Charge transfer with three strictly correlated electrons on 7 sites of a square lattice

A finite lattice model has three electrons, at most one per site. The sites are A (1,0), B (2,0), C (0,1), D (1,1), E (2,1), F (1,2), G (2,2):

    A B
  C D E
    F G

The screened pair energy 120 exp(−r/2)/r is rounded to w = 73, 42, 22, 18 at squared distances r² = 1, 2, 4, 5. For 0 ≤ x ≤ 0.65 the mean occupations are ρ = A 0.5, B 0.1 + x, C 0.65, D 0.25, E 0.65 − x, F x, G 0.85 − x. A plan is a mixture of configurations (lists of occupied sites) with these means, and V(x) is the least mean repulsion of any plan.

The pair energies are
   B  C  D  E  F  G
A 73 42 73 42 22 18
B    18 42 73 18 22
C       73 22 42 18
D          73 73 42
E             42 73
F                73

Lower bounds. For a potential u on the sites, let c be the least of repulsion minus summed u over the 35 configurations. Averaging over a plan gives V(x) ≥ c + Σ u_i ρ_i(x), a line of slope u_B + u_F − u_E − u_G. Each u below is optimal at the stated x, and a configuration that attains c is in brackets.
1. At x = 0, u = (27, 0, 7, 62, 62, 7, 34) has c = 106 − 96 = 10 (ACE) and Σuρ = 102.75 − 89x, so V ≥ 112.75 − 89x.
2. At x = 0.65, u = (63, 35, 28, 83, 28, 28, 0) has c = 113 − 126 = −13 (ABF) and Σuρ = 92.15 + 35x, so V ≥ 79.15 + 35x.
3. Lines 1 and 2 cross at x ≈ 0.27, where u = (20, 0, 20, 68, 28, 20, 0) has c = 106 − 68 = 38 (ACE) and Σuρ = 58.2 − 8x, so V ≥ 96.2 − 8x.
4. Lines 1 and 3 cross at x ≈ 0.20, where u = (20, 0, 20, 68, 55, 20, 27) has c = 106 − 95 = 11 (ACE) and Σuρ = 98.7 − 62x, so V ≥ 109.7 − 62x.
5. Lines 2 and 3 cross at x ≈ 0.40, where u = (27, 0, 27, 82, 28, 27, 0) has c = 106 − 82 = 24 (ACE) and Σuρ = 69.75 − x, so V ≥ 93.75 − x.
6. Lines 1 and 4 cross at x ≈ 0.11, where u = (27, 0, 27, 82, 62, 27, 34) has c = 106 − 116 = −10 (ACE) and Σuρ = 120.75 − 69x, so V ≥ 110.75 − 69x.
7. Lines 2 and 5 cross at x ≈ 0.41, where u = (62, 35, 27, 82, 28, 27, 0) has c = 113 − 124 = −11 (ABF) and Σuρ = 90.75 + 34x, so V ≥ 79.75 + 34x.

Upper bounds. At both ends, and wherever the highest line changes, a plan attains it:
x = 0: 0.4 CEG + 0.15 ACE + 0.15 ADG + 0.1 ACG + 0.1 AEG + 0.1 BDG costs 0.4·113 + 0.15·106 + 0.15·133 + 0.1·78 + 0.1·133 + 0.1·106 = 112.75.
Lines 1 and 6, x = 2/20 = 0.1: 0.3 CEG + 0.2 ACG + 0.2 BDG + 0.15 ACE + 0.1 AEF + 0.05 ADG costs 0.3·113 + 0.2·78 + 0.2·106 + 0.15·106 + 0.1·106 + 0.05·133 = 103.85.
Lines 6 and 4, x = 1.05/7 = 0.15: 0.25 ACG + 0.25 BDG + 0.2 CEG + 0.15 ACE + 0.1 AEF + 0.05 CEF costs 0.25·78 + 0.25·106 + 0.2·113 + 0.15·106 + 0.1·106 + 0.05·106 = 100.4.
Lines 4 and 3, x = 13.5/54 = 0.25: 0.25 ACG + 0.25 BDG + 0.15 ACE + 0.15 CEF + 0.1 AEF + 0.1 BCG costs 0.25·78 + 0.25·106 + 0.15·106 + 0.15·106 + 0.1·106 + 0.1·58 = 94.2.
Lines 3 and 5, x = 2.45/7 = 0.35: 0.25 ACG + 0.25 BDG + 0.2 BCF + 0.15 ACE + 0.1 AEF + 0.05 CEF costs 0.25·78 + 0.25·106 + 0.2·78 + 0.15·106 + 0.1·106 + 0.05·106 = 93.4.
Lines 5 and 7, x = 14/35 = 0.4: 0.25 ACG + 0.25 BCF + 0.2 BDG + 0.15 AEF + 0.1 ACE + 0.05 BCD costs 0.25·78 + 0.25·78 + 0.2·106 + 0.15·106 + 0.1·106 + 0.05·133 = 93.35.
Lines 7 and 2, x = 0.6: 0.35 BCF + 0.2 ABF + 0.15 ACG + 0.15 BCD + 0.1 ADG + 0.05 AEF costs 0.35·78 + 0.2·113 + 0.15·78 + 0.15·133 + 0.1·133 + 0.05·106 = 100.15.
x = 0.65: 0.35 BCF + 0.25 ABF + 0.15 BCD + 0.1 ACG + 0.1 ADG + 0.05 ACF costs 0.35·78 + 0.25·113 + 0.15·133 + 0.1·78 + 0.1·133 + 0.05·106 = 101.9.
Mixing neighbouring plans attains it in between, so V is exact throughout. Its greatest sag below its end-to-end chord is 14.38, and relative to that the largest gap was 38% with 2 lines, 17% with 3, 2.3% with 4, 1.8% with 5 and 1.4% with 6.

At a kink two potentials are optimal, so their difference stops a combination of counts n from fluctuating:
x | slope | in every optimal plan
0.1 | −89 → −69 | n(CDF) = 1
0.15 | −69 → −62 | n(B) − n(D) = 0
0.25 | −62 → −8 | n(EG) = 1
0.35 | −8 → −1 | 2n(D) + n(ACF) = 2
0.4 | −1 → 34 | n(AB) = 1
0.6 | 34 → 35 | n(BEG) = 1
For any bias b between −62 and −8, V(x) − bx is least at x = 0.25.